Bounds on ground-state correlations in the Hubbard model on the diamond lattice at n = 1

Spin-½ electrons move on an infinite three-dimensional lattice with sites A and B in each cell. Each cell's bonds, with the far end's cell offset in brackets, are A–B, B–A(1,0,0), B–A(0,1,0), B–A(0,0,1). Each site has four bonds.

  H = −Σ_bonds t T_ij + Σ_sites (U/2) q_i²,

with T_ij = Σ_σ (c†_iσ c_jσ + h.c.) and q_i = n_i − 1. Here t = 1 and U = 6. There is n = 1 electron per site, and e is the ground-state energy per site. What can be proved about ⟨q(A000)²⟩ and ⟨T(A000,B000)⟩ and about other local means, in any ground state averaged over the translations and point symmetries of H? Sites are named by position, so B100 is site B of cell (1,0,0).

Bounds and proved ranges are rounded outwards (lower ends down, upper ends up), and a tiny safety margin can shift even round values. Percentages and ratios come from the printed numbers.

Averaging also over spin rotations and the particle–hole symmetry changes none of the means bounded here. The state's expectation values (moments) have the given density, and obey four more kinds of constraint. Minimizing and maximizing a mean over all symmetric moments that do so is a semidefinite program, whose dual certifies the range.

Positivity: ⟨O†O⟩ ≥ 0 for every O on one bond, and for all linear combinations of the following. Operators are taken from windows: those of radius 0 to 2, counted in bonds, around the sites A000 B000 A001 hold 3, 11 and 33 sites. The largest supplies c_i; b_i. That of radius 1 supplies S_i; {n_i, n_i²}; c_i c_i; c†_i c_j; c_i c_j; q_i c_j; S_i c_j; c†_i c_j c_j; S_i S_j; S_i c_l. Here a pair i, j is a bond; l is two bonds from i; b_iσ = (2n_i,−σ − 1)c_iσ; S is the spin. Adjoints and all spin components are included. Positivity is also imposed for all O on the sites A000 B000 A001 A010. These involve 581 moments and give e ≥ −0.812.

Energy: a ground state lies below every trial state. Uncorrelated sites, filled at random so as to minimize just the on-site terms, have energy 0. A Hartree–Fock state (local spins up to 0.40, hardly any net spin) gives e ≤ −0.619. Separate rods holding 3/4 of the bonds, in matrix-product states of bond dimension 50, give e ≤ −0.518. So the moments' energy is held below −0.619.

Stationarity: ⟨[H, O]⟩ = 0 for every number-conserving O. A search among O of low degree gave eight independent equations with no new moments, raising the bound to −0.809. An example follows. We write P_ij = c†_i↑ c†_i↓ c_j↓ c_j↑ + h.c., X_ij = Σ_σ (c†_iσ c_jσ + h.c.)(n_i,−σ − ½), Y_ij = Σ_σ (c†_iσ c_jσ + h.c.)(n_i,−σ − n_j,−σ)², S_ij = ½ c†_i σ c_j + h.c. (σ being the Pauli matrices) and R_kij = c†_k↑ c†_k↓ (c_i↓ c_j↑ + c_j↓ c_i↑) + h.c.
O = Σ_σ (n_i,−σ − ½) c†_iσ c_jσ − h.c., with i = B000, j = A000, gives after merging equivalent terms
  −1 + 2⟨q(A000)²⟩ − ⟨q(A000) q(B000)⟩ + 4⟨S(A000)·S(B000)⟩ + 2⟨P(A000,B000)⟩ + 3⟨Y(A000,B000)⟩ + 3⟨X(A000,A001)⟩ − 1.5⟨q(B000) T(A000,A001)⟩ + 6⟨S(B000)·S(A000,A001)⟩ + 3⟨R(B000,A000,A001)⟩ = 0.
Without stationarity, the moments found at the lowest and highest ⟨q(A000)²⟩ make it −1.30 and 1.20.

Stability: the state is a ground state of H − μN for some chemical potential μ, so ⟨O†[H − μN, O]⟩ ≥ 0. This is imposed for linear combinations of one-site operators from the window of radius 1. Particle–hole symmetry allows μ = 0, so they may add or remove particles. For Hermitian O it is the sum rule ⟨[O, [H, O]]⟩ ≥ 0:
  O = q(A000) gives 4⟨T(A000,B000)⟩ ≥ 0.

The table has the proved ranges as constraints are added, and then as some are weakened again.
constraints | ⟨q(A000)²⟩ | ⟨T(A000,B000)⟩ | seconds
single bonds and energy | 0.006 to 0.820 | 0.319 to 2.000 | <0.1
positivity and energy | 0.061 to 0.393 | 0.402 to 0.899 | 6
+ stationarity | 0.118 to 0.361 | 0.487 to 0.851 | 6
+ stability | 0.118 to 0.360 | 0.487 to 0.850 | 6
no energy ceiling | 0.000 to 0.382 | −0.001 to 0.851 | 6
no energy ceiling and no stability | 0.000 to 1.000 | −0.858 to 0.855 | 5
For ⟨q(A000)²⟩, stationarity narrows the range by 27%. With no ceiling it is 1.6 times as wide, and there stability cuts 62% of the range. For ⟨T(A000,B000)⟩, stationarity narrows the range by 27%. With no ceiling it is 2.3 times as wide, and there stability cuts 50% of the range.

With all constraints, the proved ranges are these, beside uncertified values.
mean | bonds apart | proved range | best trial state
⟨q(A000)²⟩ | 0 | 0.118 to 0.360 | 0.180
⟨T(A000,B000)⟩ | 1 | 0.487 to 0.850 | 0.579
⟨S(A000)·S(B000)⟩ | 1 | −0.299 to −0.012 | −0.192
⟨S(A000)·S(A001)⟩ | 2 | −0.135 to 0.200 | 0.160
⟨q(A000) q(B000)⟩ | 1 | −0.118 to 0.028 | −0.042
⟨q(A000) q(A001)⟩ | 2 | −0.060 to 0.106 | −0.001
⟨P(A000,B000)⟩ | 1 | −0.013 to 0.094 | 0.042

The sign of the spin correlation is antiferromagnetic for ⟨S(A000)·S(B000)⟩, and left open for ⟨S(A000)·S(A001)⟩. The energy itself is known to 31% of the 0.619 gained over the uncorrelated sites: −0.809 ≤ e ≤ −0.619.